Temple and Schur bounds for Fe₅ as a 5-site fragment of the square lattice

All 5 sites are Fe³⁺ (s = 5/2). H = Σ J Sᵢ·Sⱼ over 5 bonds (model values, cm⁻¹):
J = 20 on 1–2, 1–4, 2–3, 2–5
J = 16 on 4–5
Bound E(S), the lowest energy of total spin S, and find the ground state's spin.

Bounds are rounded outwards (lower ones down, upper ones up), and the squared elements w and the terms of Schur's sum are rounded up. Errors and differences come from the printed numbers.

With S(…) summing spins, H is H₀ = 16 S(1,5)·S₄ + 20 S(1,3,4,5)·S₂ plus V = 4 S₁·S₄ − 20 S₂·S₄. If S(1,5), S(1,4,5) and S(1,3,4,5) have spins a, b and c, H₀ has Kambe's levels ε = −8 a(a+1) + 8 b(b+1) − 10 c(c+1) + 10 S(S+1) − 157.5. Piece by piece,
  4 S₁·S₄ ≥ −4×(5/2)×(5/2 + 1) = −35
  −20 S₂·S₄ ≥ −20×(5/2)×(5/2) = −125
So V ≥ −35 − 125 = −160.

By Weyl, a sector's nth level is at least its nth ε − 160; ρ is this bound for n = 2. Its first Kambe state has ⟨H⟩ = η ≥ E, where each bond of V adds J × projection factors × the dot product of the groups it joins. V's squared elements w to other states follow from 6j symbols, and only nonzero ones are listed. Temple gives E ≥ η − Σw/(ρ − η) if η < ρ. The Schur complement gives E ≥ L if L < ρ and Σ w/(ε − 160 − L) ≤ η − L.

S = 5/2, 111 multiplets: (a, b, c) = (5, 5/2, 5) at ε = −540, (5, 7/2, 5) at −484, (4, 5/2, 5) at −460, (5, 5/2, 4) at −440, …
  η = −540 + 4×(1/2)×(−15) − 20×(−5/14)×(−15) = −4740/7, between −677.15 and −677.14, and ρ = −644.
  To (5, 7/2, 5) at −484: w = 20²×675/196 < 1378
  To (4, 5/2, 5) at −460: w = 4²×275/144 < 30.56
  To (5, 5/2, 4) at −440: w = 20²×6875/7056 < 389.8
  To (5, 7/2, 4) at −384: w = 20²×25/588 < 17.01
  Temple: E ≥ −677.15 − 1815.37/33.14 ≥ −732.0, worse than Weyl's −700.
  Schur: L = −704.3 works, as 1378/60.3 + 30.56/84.3 + 389.8/104.3 + 17.01/160.3 ≤ 22.86 + 0.37 + 3.74 + 0.11 = 27.08 ≤ 27.15. Weyl's −700 is better.

S = 3/2, 84 multiplets: (a, b, c) = (5, 5/2, 4) at ε = −490, (4, 3/2, 4) at −450, (5, 7/2, 4) at −434, (5, 5/2, 3) at −410, …
  η = −490 + 4×(1/2)×(−15) − 20×(−5/14)×(−25/2) = −4265/7, between −609.29 and −609.28, and ρ = −610.
  To (5, 7/2, 4) at −434: w = 20²×20625/3136 < 2631
  To (5, 5/2, 3) at −410: w = 20²×1875/1372 < 546.7
  To (4, 5/2, 4) at −410: w = 4²×275/144 < 30.56
  To (5, 7/2, 3) at −354: w = 20²×2025/21952 < 36.9
  Temple fails, as η ≥ ρ.
  Schur: L = −657.6 works, as 2631/63.6 + 546.7/87.6 + 30.56/87.6 + 36.9/143.6 ≤ 41.37 + 6.25 + 0.35 + 0.26 = 48.23 ≤ 48.31. Weyl's −650 is better.

S = 7/2, 120 multiplets: (a, b, c) = (5, 7/2, 6) at ε = −534, (5, 5/2, 5) at −470, (5, 9/2, 6) at −462, (4, 7/2, 6) at −454, …
  η = −534 + 4×(1/2)×(−23/2) − 20×(−11/108)×(−35/2) = −32003/54, between −592.65 and −592.64, and ρ = −630.
  To (5, 5/2, 5) at −470: w = 20²×975/176 < 2216
  To (5, 9/2, 6) at −462: w = 20²×15925/5832 < 1093
  To (4, 7/2, 6) at −454: w = 4²×4 = 64
  To (5, 7/2, 5) at −414: w = 20²×3575/46656 < 30.65
  To (5, 9/2, 5) at −342: w = 20²×3185/128304 < 9.93
  Temple fails, as η ≥ ρ.
  Schur: L = −670.9 works, as 2216/40.9 + 1093/48.9 + 64/56.9 + 30.65/96.9 + 9.93/168.9 ≤ 54.19 + 22.36 + 1.13 + 0.32 + 0.06 = 78.06 ≤ 78.25.

S = 9/2, 115 multiplets: (a, b, c) = (5, 9/2, 7) at ε = −512, (5, 7/2, 6) at −444, (4, 9/2, 7) at −432, (5, 11/2, 7) at −424, …
  η = −512 + 4×(1/2)×(−7) − 20×(1/22)×(−20) = −5586/11, between −507.82 and −507.81, and ρ = −604.
  To (5, 7/2, 6) at −444: w = 20²×15/2 = 3000
  To (4, 9/2, 7) at −432: w = 4²×91/16 = 91
  To (5, 11/2, 7) at −424: w = 20²×1500/847 < 708.4
  To (5, 9/2, 6) at −372: w = 20²×375/25168 < 5.96
  To (5, 11/2, 6) at −284: w = 20²×135/11011 < 4.905
  Temple fails, as η ≥ ρ.
  Schur: L = −632.1 works, as 3000/28.1 + 91/40.1 + 708.4/48.1 + 5.96/100.1 + 4.905/188.1 ≤ 106.77 + 2.27 + 14.73 + 0.06 + 0.03 = 123.86 ≤ 124.28.

Diagonalization certifies −687.923 ≤ E(5/2) ≤ −687.922. Errors from that upper end, relative to η − E ≈ −677.14 + 687.922 = 10.782, with Schur and Ritz keeping the lowest Kambe states exactly:
  Weyl: ≥ −700 (112%)
  Temple: ≥ −732.0 (409%)
  1 state: ≥ −704.3 (152%), ≤ −677.14 (100%)
  2 states: ≥ −689.2 (12%), ≤ −686.5 (13%)
  3 states: ≥ −689.0 (10%), ≤ −686.6 (12%)
  5 states: ≥ −688.19 (2.5%), ≤ −687.67 (2.3%)
  9 states: ≥ −687.947 (0.23%), ≤ −687.895 (0.25%)
  16 states: ≥ −687.936 (0.13%), ≤ −687.908 (0.13%)
Second-order perturbation theory, −677.14 − 1378/56 − 30.56/80 − 389.8/100 − 17.01/156 ≈ −706.1, is too low by 169% of η − E.

For other spins Weyl gives E(11/2) ≥ −634 from (5, 11/2, 8), E(1/2) ≥ −600 from (5, 5/2, 3), E(13/2) ≥ −580 from (5, 13/2, 9), and no less for the rest. So S = 5/2 is lowest, by between −670.9 + 687.922 = 17.022 and −609.28 + 687.923 = 78.643 cm⁻¹.